Quantum bond vibrations in a C₂₂H₁₄ skeleton with one four-membered ring, one five-membered ring and three six-membered rings

In a Su–Schrieffer–Heeger model without Coulomb terms, 22 π electrons in all, each of spin ½, move on 22 carbon atoms, bonded along 1–2–3–4–5–6–7–8–9–10–11–12–13–14–15–16–17–18–19–20–16, 1–22–21–4, 5–8, 6–15, 7–12. The one-electron matrix h has −t on each of the 26 bonds, and each t is the coordinate of its own untruncated oscillator, with the potential (t − 1)²/κ and the quantum ω. In units of an unstrained bond's hopping, κ = 0.4 and ω = 0.1. Enclose the ground energy E, counted from the free oscillators' zero-point energy.

Bounds are rounded outwards (lower ones down, upper ones up), and both terms of a bond's energy are rounded so as to lower it. The tables' gaps come from the printed numbers.

At t = 1, det(x + h) = (x − 1)(x + 1)(x² − x − 1)(x² + x − 1)(x¹⁶ − 22x¹⁴ + 193x¹² − 2x¹¹ − 871x¹⁰ + 32x⁹ + 2171x⁸ − 182x⁷ − 2977x⁶ + 454x⁵ + 2083x⁴ − 492x³ − 580x² + 190x + 4). The occupied Hückel levels are −2.630, −2.173, −2.062, −1.666, −1.618, −1.134, −1.074, −1.000, −0.710, −0.618, −0.434, which give −30.238. A Lewis structure that doubles 1–22, 2–3, 4–21, 5–6, 7–12, 8–9, 10–11, 13–14, 15–16, 17–18, 19–20, at t = 1.4, gives E ≤ −11·2.4 = −26.4.

At any geometry the electrons' energy is at least −tr|X|, with X = h − μ, and tr|X| ≤ tr(A + XA⁻¹X)/2 for every matrix A > 0. That is quadratic in the t's, so H lies above a set of softened harmonic oscillators. For μ = 0 and a diagonal A, each atom adds −A/2. A bond gains −ct², with c the mean of 1/A on its two atoms, and its ground energy is −c/(1 − κc) + (ω/2)(√(1 − κc) − 1).
A = 1.9, as in McClelland's bound, gives E ≥ −22·0.95 − 26(0.6667 + 0.0056) = −38.3798. Better, take A = 1.8 on the 14 atoms with two bonds and 2.2 on the eight atoms with three bonds:
ten bonds of type 2–2: c = 5/9, 1 − κc = 7/9, energy −0.7143 − 0.006
eight bonds of type 2–3: c = 50/99, 1 − κc = 79/99, energy −0.633 − 0.0054
eight bonds of type 3–3: c = 5/11, 1 − κc = 9/11, energy −0.5556 − 0.0048
So E ≥ −(14·1.8 + 8·2.2)/2 − 10·0.7203 − 8·0.6384 − 8·0.5604 = −38.1934.

From above, relaxing the bonds to t = 1 + κp, with p the bond order, moves the levels to −3.17, −2.68, −2.57, −2.04, −2.03, −1.39, −1.32, −1.28, −0.91, −0.80, −0.55, at an elastic cost of 3.632. From the unrounded levels, that determinant gives E ≤ −33.861, and mixing in states with one phonon and one electron–hole pair gives E ≤ −33.921 (40 ms). The unrounded levels' HOMO–LUMO gap goes from 0.454 to 0.585. The tables give upper minus lower bound relative to the upper bound's gain over Hückel, here 3.683. The choice A = |X|, with μ at the Fermi level, makes the inequality exact at one geometry. At the relaxed one its diagonal is 1.64, 1.70, 1.61, 1.98, 1.67, 1.80, 1.79, 1.85, 1.63, 1.68, 1.60, 1.97, 1.61, 1.64, 1.91, 1.86, 1.54, 1.59, 1.59, 1.54, 1.61, 1.70. The first two rows are worked above, and each later bound is a separate certificate with a full matrix A.
A | E ≥ | gap
a number | −38.3798 | 121%
by number of bonds | −38.1934 | 116%
|X| with every t ≈ 1.23 | −34.205 | 7.7%
|X| at the relaxed geometry | −34.144 | 6.1%
optimized (40 ms) | −34.131 | 5.7%

At the relaxed geometry the comparison potential touches the true one and is convex, so for classical nuclei that geometry is the global minimum (to 10⁻⁶ in energy). The optimized A leaves frequencies of 0.57 to 0.91 times ω. Against the determinant it loses 0.270, 4.0% of that in the potential's minimum and 96.0% in zero-point energy, while the phonon admixture gains 0.060. Uncertified:
bonds | Hückel p | relaxed t | mean t in the lower bound
1–2, 1–22 | 0.65 | 1.26 | 1.26
2–3, 21–22 | 0.69 | 1.28 | 1.28
3–4, 4–21 | 0.57 | 1.23 | 1.23
4–5 | 0.49 | 1.19 | 1.19
5–6 | 0.48 | 1.20 | 1.19
5–8 | 0.37 | 1.14 | 1.14
6–7 | 0.41 | 1.15 | 1.16
6–15 | 0.59 | 1.24 | 1.24
7–8 | 0.47 | 1.19 | 1.18
7–12 | 0.58 | 1.24 | 1.24
8–9, 17–18, 19–20 | 0.68 | 1.28 | 1.28
9–10 | 0.60 | 1.23 | 1.24
10–11 | 0.72 | 1.30 | 1.29
11–12 | 0.53 | 1.21 | 1.21
12–13 | 0.52 | 1.20 | 1.20
13–14 | 0.74 | 1.31 | 1.30
14–15 | 0.55 | 1.21 | 1.21
15–16 | 0.43 | 1.17 | 1.17
16–17, 16–20 | 0.57 | 1.23 | 1.22
18–19 | 0.61 | 1.24 | 1.23

one change | range of relaxed t | E ≥, relaxed A | E ≥, optimized A | E ≤ | gap
ω = 0.03 | as above | −33.947 | −33.945 | −33.880 | 1.8%
ω = 0.3 | as above | −34.709 | −34.618 | −34.021 | 16%
ω = 0.5 | as above | −35.274 | −35.068 | −34.102 | 25%
ω = 1 | as above | −36.685 | −36.097 | −34.260 | 46%
κ = 0.1 | 1.04 to 1.07 | −31.218 | −31.217 | −31.160 | 6.2%
κ = 0.2 | 1.07 to 1.15 | −32.195 | −32.191 | −32.081 | 6.0%
κ = 0.3 | 1.11 to 1.23 | −33.170 | −33.162 | −33.001 | 5.8%
κ = 1.2 | 1.27 to 1.99 | unstable | −41.890 | −41.306 | 5.3%
κ = 1.5 | 1.25 to 2.30 | unstable | −44.841 | −44.126 | 5.1%